Choosing N-representability conditions beyond P, Q and G: the valence electrons of the radical [OH][Mg] with its O–Mg bond stretched to 2.80 Å

The radical HMgO (SMILES [OH][Mg]), with its O–Mg bond stretched from 1.70 to 2.80 Å. It lies along z. Bond lengths in Å: O–H 0.95. We keep 9 electrons in 9 localized ROHF/def2-SVP orbitals of the doublet, and freeze the other 12. Filled in the mean field: 1 = s(O), 2 = σ(O–H), 3 = px(O), 4 = py(O). Half filled: 5 = s(Mg). Empty: 6 = px(Mg), 7 = py(Mg), 8 = sp(Mg), 9 = σ*(O–H).

H = Σ h_pq E_pq + ½ Σ (pq|rs)(E_pq E_rs − δ_qr E_ps), where E_pq = a_p†a_q + b_p†b_q, and a and b annihilate up and down electrons. Our bounds are for this finite model, defined by these rounded integrals, with h_pq = h_qp, (pq|rs) = (qp|rs) = (rs|pq) and all others zero. Repulsion integrals under 12 were replaced by their mean field. All energies are in millihartree.
h11 = −5221, h22 = −5027, h33 = −4779, h44 = −4779, h55 = −1584, h66 = −1584, h77 = −1584, h88 = −2139, h99 = −3747, h12 = −465, h15 = 257, h18 = 631, h19 = 10, h25 = −152, h28 = −266, h29 = −979, h36 = 479, h47 = 479, h58 = −364, h59 = −22, h89 = −126
(11|11) = 785, (11|22) = 529, (11|33) = 669, (11|44) = 669, (11|55) = 172, (11|66) = 193, (11|77) = 193, (11|88) = 302, (11|99) = 508, (22|22) = 804, (22|33) = 603, (22|44) = 603, (22|55) = 139, (22|66) = 157, (22|77) = 157, (22|88) = 222, (22|99) = 705, (33|33) = 704, (33|44) = 636, (33|55) = 156, (33|66) = 180, (33|77) = 176, (33|88) = 262, (33|99) = 550, (44|44) = 704, (44|55) = 156, (44|66) = 176, (44|77) = 180, (44|88) = 262, (44|99) = 550, (55|55) = 315, (55|66) = 257, (55|77) = 257, (55|88) = 243, (55|99) = 133, (66|66) = 254, (66|77) = 226, (66|88) = 231, (66|99) = 151, (77|77) = 254, (77|88) = 231, (77|99) = 151, (88|88) = 274, (88|99) = 213, (99|99) = 685
(12|12) = 27, (13|13) = 113, (14|14) = 113, (18|18) = 42, (19|19) = 40, (23|23) = 50, (24|24) = 50, (29|29) = 180, (34|34) = 34, (36|36) = 14, (39|39) = 26, (47|47) = 14, (49|49) = 26, (56|56) = 50, (57|57) = 50, (58|58) = 36, (67|67) = 14, (68|68) = 19, (78|78) = 19
(11|15) = −49, (11|18) = −127, (11|19) = −57, (11|25) = 18, (11|28) = 32, (11|29) = 162, (11|36) = −70, (11|47) = −70, (11|58) = 57, (11|59) = 12, (11|89) = 38, (22|12) = 64, (22|15) = −28, (22|18) = −68, (22|19) = 59, (22|25) = 37, (22|28) = 56, (22|29) = 87, (22|36) = −68, (22|47) = −68, (22|58) = 38, (22|89) = 18, (33|12) = 44, (33|15) = −39, (33|18) = −99, (33|25) = 21, (33|28) = 36, (33|29) = 159, (33|36) = −79, (33|47) = −69, (33|58) = 47, (33|89) = 26, (44|12) = 44, (44|15) = −39, (44|18) = −99, (44|25) = 21, (44|28) = 36, (44|29) = 159, (44|36) = −69, (44|47) = −79, (44|58) = 47, (44|89) = 26, (55|29) = 14, (55|58) = −22, (66|29) = 19, (77|29) = 19, (88|19) = −23, (88|29) = 40, (88|58) = 25, (99|12) = 41, (99|15) = −28, (99|18) = −70, (99|19) = 47, (99|25) = 33, (99|28) = 49, (99|29) = 41, (99|36) = −61, (99|47) = −61, (99|58) = 36, (99|89) = 16
(12|19) = 27, (12|29) = 28, (13|16) = −15, (13|23) = 43, (13|38) = −15, (13|39) = 22, (13|68) = 12, (14|17) = −15, (14|24) = 43, (14|48) = −15, (14|49) = 22, (14|78) = 12, (15|18) = 14, (18|19) = 12, (18|28) = −13, (18|29) = −34, (18|36) = 18, (18|47) = 18, (18|89) = −12, (23|39) = 28, (24|49) = 28, (29|36) = −24, (29|47) = −24, (29|59) = 13, (29|89) = 22, (36|47) = 12, (56|68) = 13, (57|78) = 13

How cheaply can we bound the energy E of the lowest doublet to within 3? The variational 2-RDM (two-electron reduced density matrix) lower bound, or bootstrap, is a semidefinite program. Its unknowns are the one- and two-body moments (expectation values), and it minimizes ⟨H⟩ under conditions that the true state meets. The moments that it finds, the minimizer, need not be those of any state. They can be taken real, and averaged over spin rotations and the changes of orbitals' signs that leave H unchanged. For an open shell, averaging over rotations makes the program smaller but the bound weaker. We start with the sum rules ⟨N⟩ = 9, ⟨E_pq N⟩ = 9⟨E_pq⟩ and ⟨S²⟩ = ¾, and with ⟨O†O⟩ ≥ 0 for every O that removes two electrons (the P condition), adds two (Q) or moves one (G). At each step we try further conditions, going on to larger ones, up to a limit, if none gains much. We shortlist them by their results, and from that list keep the cheapest that meets the target, or else the cheapest that gains at least half as much as the best.

For orbital 1, say, α1 = a1†a1, β1 = b1†b1, α1′ = 1 − α1, n1 = E11, m1 = 2 − n1, q1 = n1 − 1, S1 is its spin, and s1 and d1 project on single and double occupation. A configuration lists the number of electrons in each orbital. The upper bound comes from a truncated configuration-interaction (CI) trial state, here CISDT (up to three electrons moved from 222120000), at −22922.40. Its main configurations, with their weights rounded down, are 222120000 68.1%, 222110010 19.5%, 222100200 2.4%, 222102000 2.4%, 221121000 1.2%, 212120001 1.2%. We build several such states with the help of full CI, which is affordable here, and pick one with a small error. Full CI also guides the search, by showing how much is left to gain. Numbers are computed in floating point unless they are called proved. Proved bounds are rounded outwards. Unproved energies and gains can be off by 1 in their last digit, as we round them so that they add up. Working uses the printed numbers, an expectation value given without working uses the unrounded moments, and a 0 may be a small number rounded.

Step 1. P, Q and G give −22949.09, which leaves a gap of 26.69. We show a few of the moments, rounded, in units of 10⁻³. We mostly pick ones that differ a lot from the trial state's, or that a test below depends on.
moment | meaning | trial state | minimizer
m4 | holes in py(O) | 1010 | 290
n6 | electrons in px(Mg) | 72 | 64
s5 | s(Mg) singly occupied | 217 | 604
q5n6 | excess electrons in s(Mg) times electrons in px(Mg) | −39 | −57
S3·S6 | spin correlation of px(O) and px(Mg) | −15 | −27
E21 | an electron from s(O) to σ(O–H) | 13 | 20
E92² | a pair from σ(O–H) to σ*(O–H) | −138 | −193
Against the trial state, the minimizer changes the terms of H that move no electrons by −77.0. Among the others, it saves most on moving a pair from σ(O–H) to σ*(O–H) (−9.8), then an electron from s(O) to σ(O–H) (−4.3), then an electron from s(O) to s(Mg) (−3.7).

To find the numbered tests, we scan thousands of simple inequalities at the minimizer, and pick a few that it breaks, favouring short ones with a large estimated gain.

(1) The spin of px(O) can couple to px(Mg) only while that holds one electron, and S3·S6 is −¾ in a singlet and ¼ in a triplet. So S3·S6 ≥ −¾ s6.
⟨¾ s6 + S3·S6⟩ = ¾(6) + (−27) = −22.5, which is impossible. The trial state gives 0.1.

(2) X = q5 + n6 + n7, the electrons in s(Mg), px(Mg) and py(Mg) less 1, takes integer values, so X² ≥ X.
⟨X⟩ = ⟨q5 + n6 + n7⟩ = 339 + 64 + 64 = 467
⟨X²⟩ = ⟨1 + n6 + n7 − s5 + 2 d6 + 2 d7 + 2 q5n6 + 2 q5n7 + 2 n6n7⟩ = 1000 + 64 + 64 − 604 + 2(29) + 2(29) + 2(−57) + 2(−57) + 2(4) = 420
⟨½X(X − 1)⟩ = ½(420) − ½(467) = −23.5, which is impossible. The trial state gives 22.6.

(3) X = α5 + β5 + α6 + α7 − 1 takes integer values, so X(X − 1) ≥ 0.
⟨½X(X − 1)⟩ = ⟨1 − α5 − β5 − α6 − α7 + α5β5 + α5α6 + β5α6 + α5α7 + β5α7 + α6α7⟩ = 1000 − 670 − 670 − 32 − 32 + 368 + 2 + 1 + 2 + 1 + 1 = −29, which is impossible. The trial state gives 11.4. Mixing in 29/40.4 ≈ 72% of the trial state would repair it, so alone it can close at most that much of the gap.

Erdahl's T1 condition is ⟨O†O + OO†⟩ ≥ 0 for any sum O of products of three annihilators. The three-body terms cancel. T2 is like T1, but for products of a creator followed by two annihilators. T2′ extends T2 by letting each of its two squares add its own single annihilators, on any of the same orbitals, to O. Braces limit O to some orbitals. Three sets in braces give the orbitals for each of O's three factors. Doublet or quartet limits O to that spin. We can ask that a few orbitals have a positive reduced density matrix, with only the electron numbers and spins that the other orbitals can complete. Its higher moments are new unknowns, shared with any other condition on those orbitals.
A condition's cost is its number of Lagrange multipliers: one for an equation or inequality, and r(r + 1)/2 for each spin block with r rows, which makes 10044 for P, Q and G. Its least eigenvalue is that of its matrix at the current minimizer, in the moments' units, with a row for each distinct product of operators. Its gain is the rise in the bound when we add it and solve again. A density matrix has a row for each allowed state. Higher moments are chosen to make the least eigenvalue as large as possible, even where kept conditions share them.
To search for good orbitals for a type of condition, we estimate the gains of many choices, solve with up to three of the most promising, and list the best. Other candidates may just take the orbitals of a numbered test. In all we solve with 11 conditions, and list 8.
condition | cost | least eigenvalue | gain
(1) alone | 1 | – | 0.34
(3) alone | 1 | – | 3.12
density matrix of {5,6,7} | 105 | −1.6 | 3.25
density matrices of {3,4,6}, {3,6,7} and {4,6,7} | 315 | −1.1 | 1.89
T2 on {4,6,7}†{3,4}{6,7} | 378 | −19 | 1.76
T1 on {3,5,6,7,8} | 875 | −22 | 2.37
T2′ on {4,6,7}†{3,6,7}{4,6,7} | 1446 | −19 | 1.76
quartet T2 on {6,7}†{2,3,4,7,8,9}{1,3,4,6,7,8,9} | 1485 | −18 | 1.53
We keep (3) alone, and the gap falls to 23.57.

Step 2.
moment | meaning | trial state | minimizer
m3 | holes in px(O) | 20 | 320
m4 | holes in py(O) | 1010 | 320
n6 | electrons in px(Mg) | 72 | 57
S4·S7 | spin correlation of py(O) and py(Mg) | 0 | −24
E92² | a pair from σ(O–H) to σ*(O–H) | −138 | −190

(4) W = S4·S7 − S5·S7 vanishes unless py(Mg) has an unpaired electron. If only orbital 4 has one too, W ≥ −¾, and if only 5 has, W ≥ −¼. If both have, W is 0 in the quartet and ±½√3 in the doublets. So, rounding down, W ≥ −⅞ s7.
⟨⅞ s7 + S4·S7 − S5·S7⟩ = ⅞(9) + (−24) − 1 ≈ −17.1, which is impossible. The trial state gives 9.3.

(5) The spin of px(Mg) can't pair fully with px(O) and py(O) at once. They have spin j ≤ 1, and its product with a spin ½ is at least −(j + 1)/2. So S6·(S3 + S4) ≥ −s6.
⟨s6 + S3·S6 + S4·S6⟩ = 9 + (−24) + (−2) = −17, which is impossible. The trial state gives 4.1. So alone it can close at most 17/21.1 ≈ 81% of the gap.

We solve with 21 conditions, and list 12. From a long list like this one we also drop some at random, but never the best of all.
condition | cost | least eigenvalue | gain
(5) alone | 1 | – | 0.24
T2′ on {3,6} | 81 | −15 | 0.49
density matrix of {3,4,6} | 105 | −0.92 | 0.52
density matrix of {4,5,7} | 105 | −0.92 | 0.89
T1 on {2,3,4,9} | 220 | −4.3 | 0.41
density matrices of {3,4,6}, {3,6,7} and {3,6,9} | 315 | −0.92 | 0.86
quartet T2 on {6,7}†{2,4,6,7,9}{3,4,6,7,9} | 465 | −15 | 1.27
density matrix of {3,4,6,7} | 945 | −0.29 | 2.37
T1 on {1,2,3,4,8,9} | 2695 | −6.4 | 2.74
T1 on {2,3,4}{3,5,9}{2,4,6,7,8,9} | 4081 | −7.3 | 1.93
T1 on {1,2,3,4,5,8,9} | 6958 | −7.2 | 4.06
quartet T2 on {5,6,7,8}†{1,3,4,5,6,7,8,9}{2,3,4,5,6,7,8,9} | 10440 | −15 | 2.84
We keep the density matrix of {3,4,6,7}, and the gap falls to 21.20.

Step 3. The unit is now 10⁻⁴.
moment | meaning | trial state | minimizer
m3 | holes in px(O) | 202 | 3264
m4 | holes in py(O) | 10102 | 3264
s5 | s(Mg) singly occupied | 2171 | 5209
n8n9 | electrons in sp(Mg) times electrons in σ*(O–H) | 56 | 376
E92² | a pair from σ(O–H) to σ*(O–H) | −1383 | −1891

(6) X = α5 + β5 + α6 + α7 + β8 − 1 takes integer values, so X(X − 1) ≥ 0.
⟨½X(X − 1)⟩ = ⟨1 − α5 − β5 − α6 − α7 − β8 + α5β5 + α5α6 + β5α6 + α5α7 + β5α7 + α5β8 + β5β8 + α6α7 + α6β8 + α7β8⟩ = 10000 − 6934 − 6934 − 324 − 324 − 793 + 4329 + 55 + 33 + 55 + 33 + 607 + 27 + 10 + 28 + 28 = −104, which is impossible. The trial state gives 181.

(7) This tests the amplitude for moving an electron from s(Mg) to sp(Mg) with the T2 operators u = b8†a2a9, v = b5†a2a9 and w = b8†a2a8, writing (u,v) for ⟨u†v + vu†⟩.
(u,u) = ⟨α2β8′α9 + α2′β8α9′⟩ = ⟨α9 + α2′β8 − α2′α9 − β8α9⟩ = 209 + 33 − 156 − 99 = −13, which is already impossible
(v,v) = ⟨α2β5′α9 + α2′β5α9′⟩ = ⟨α9 + α2′β5 − α2′α9 − β5α9⟩ = 209 + 62 − 156 − 93 = 22
(w,w) = ⟨α2α8β8′ + α2′α8′β8⟩ = ⟨α8 − α2′α8 + α2′β8 − α8β8⟩ = 793 − 62 + 33 − 167 = 597
(u,v) = ⟨b8†b5α2′ − b8†b5α9⟩ = 12 − 51 = −39
(u,w) = ⟨a9†a8 − a9†a8α2′ − a9†a8β8⟩ = −56 − 28 − 8 = −92
(v,w) = ⟨−a9†b8†b5a8⟩ = −12
For O = 6u + 3v + w, (O,O) = 36(−13) + 9(22) + 597 + 36(−39) + 12(−92) + 6(−12) = −2253, which is impossible. The trial state gives 1425. So alone it can close at most 2253/3678 ≈ 61% of the gap.

We solve with 12 conditions, and list 11.
condition | cost | least eigenvalue | gain
(7) alone | 1 | – | 0.36
density matrix of {5,6,7,8} | 945 | −1.6 | 1.99
density matrix of {2,5,8,9} | 945 | −1.5 | 1.68
T2′ on {1,5,8,9}†{2,9}{1,2,5,8,9} | 3181 | −93 | 2.41
T2 on {1,2,5,8,9}†{1,2,8}{2,5,8,9} | 6085 | −93 | 3.14
T1 on {1,2,3,4,5,8,9} | 6958 | −80 | 4.15
quartet T2 on {1,2,3,5,8}†{1,3,4,5,7,8,9}{2,3,4,5,7,8,9} | 9870 | −96 | 2.43
T1 on {1,2,3,4,5,6,8,9} | 15792 | −107 | 4.61
T2 on {1,2,3,5,8,9}†{2,5,8,9}{1,2,3,8,9} | 20961 | −101 | 3.69
quartet T2 on {1,2,3,4,5,6,8,9} | 25200 | −105 | 4.16
all of T1 | 32490 | −156 | 5.60
We keep T2 on {1,2,5,8,9}†{1,2,8}{2,5,8,9}, and the gap falls to 18.06.

Step 4.
moment | meaning | trial state | minimizer
m3 | holes in px(O) | 202 | 3479
m4 | holes in py(O) | 10102 | 3479
s5 | s(Mg) singly occupied | 2171 | 4855
m2m4 | holes in σ(O–H) times holes in py(O) | 322 | 120
E92² | a pair from σ(O–H) to σ*(O–H) | −1383 | −1778
Against the trial state, the minimizer changes the terms of H that move no electrons by −56.3. Among the others, it saves most on moving a pair from σ(O–H) to σ*(O–H) (−7.1), then an electron from s(O) to σ(O–H) (−3.5), then an electron from s(O) to s(Mg) (−3.0).

(8) This tests the spins and occupations of σ(O–H), py(O) and σ*(O–H) with the T1 operators u = a2a4b9 and v = a2b4a9.
(u,u) = ⟨α2α4β9 + α2′α4′β9′⟩ = ⟨β9 + α2′α4′ − α2′β9 − α4′β9⟩ = 221 + 20 − 111 − 128 = 2
(v,v) = ⟨α2β4α9 + α2′β4′α9′⟩ = ⟨α9 + α2′β4′ − α2′α9 − β4′α9⟩ = 221 + 40 − 144 − 128 = −11, which is already impossible
(u,v) = ⟨−a4†b9†b4a9⟩ = 41
For O = u − v, (O,O) = 2 + (−11) − 2(41) = −91, which is impossible. The trial state gives 88.

(9) X = α5 + β5 + α6 + β7 + α8 − 1 takes integer values, so X(X − 1) ≥ 0.
⟨½X(X − 1)⟩ = ⟨1 − α5 − β5 − α6 − β7 − α8 + α5β5 + α5α6 + β5α6 + α5β7 + β5β7 + α5α8 + β5α8 + α6β7 + α6α8 + β7α8⟩ = 10000 − 7074 − 7074 − 333 − 333 − 820 + 4646 + 49 + 30 + 30 + 49 + 32 + 646 + 8 + 35 + 24 = −85, which is impossible. The trial state gives 181. So alone it can close at most 85/266 ≈ 32% of the gap.

We solve with 11 conditions, and list 9.
condition | cost | least eigenvalue | gain
(9) alone | 1 | – | 0.54
T1 on {2,4,9} | 37 | −51 | 0.05
density matrix of {5,6,7,8} | 945 | −1.5 | 1.57
density matrix of {2,3,4,9} | 945 | −1.2 | 2.66
T2′ on {2,3,4,9} | 2928 | −30 | 0.07
T1 on {1,2,3,4,5,6,8,9} | 15792 | −86 | 2.52
T2 on {2,6,7,8,9}†{5,6,7,9}{2,3,4,5,6,7} | 23205 | −33 | 0.11
all of T1 | 32490 | −129 | 3.28
T2 on {2,5,6,7,8,9}†{5,6,7,8,9}{2,3,4,5,6,7,8,9} | 65940 | −50 | 0.72
We keep the density matrix of {2,3,4,9}, and the gap falls to 15.40.

Step 5. The unit is now 10⁻³.
moment | meaning | trial state | minimizer
m3 | holes in px(O) | 20 | 382
m4 | holes in py(O) | 1010 | 382
s5 | s(Mg) singly occupied | 217 | 438
E21 | an electron from s(O) to σ(O–H) | 13 | 22
E92² | a pair from σ(O–H) to σ*(O–H) | −138 | −173

condition | cost | least eigenvalue | gain
density matrices of {1,2,3}, {1,2,4}, {1,2,5} and {1,2,6} | 420 | 0.01 | 0.00
T2 on {5,6,7,8}†{1,5,6,7,8}{1,3,4,5,6,7,8} | 19530 | −3.0 | 0.14
all of T1 | 32490 | −12 | 1.63
We keep all of T1, and the gap falls to 13.77.

In one more step we solve with 3 conditions, but the one that we would keep narrows the gap by only 5%. We stop without it.

These five additions cost 40466, and fall short of the target. Leaving out each addition in turn would lose 0.11, 2.89, 0.84, 1.01 and 1.63. For comparison, P, Q and G would leave 17.87 with all of T1 at a cost of 32490, or 11.32 with all of T2′ at a cost of 332028.

For the member of the multiplet with Sz = S, which S₊ annihilates, instead of the average over rotations, P, Q and G alone would cost 29151 and leave an energy gap of 13.08.

For the conditions that we kept, the Lagrange multipliers write H as a constant plus terms with nonnegative expectation values (a sum-of-squares certificate, too long to print). Rounding them and the trial state, checking in exact arithmetic and rounding the result outwards proves −22936.17 ≤ E ≤ −22922.39.
Evaluating the certificate in the trial state shows where the remaining gap is, rounded so as to add up: 1.08 in P, 2.07 in Q, 5.09 in G, 0.62 in (3), 0.60 in the density matrix of {3,4,6,7}, 1.13 in T2 on {1,2,5,8,9}†{1,2,8}{2,5,8,9}, 1.38 in the density matrix of {2,3,4,9} and 1.80 in all of T1. Full CI gives −22923.67, so 1.27 of the gap is the trial state's own error.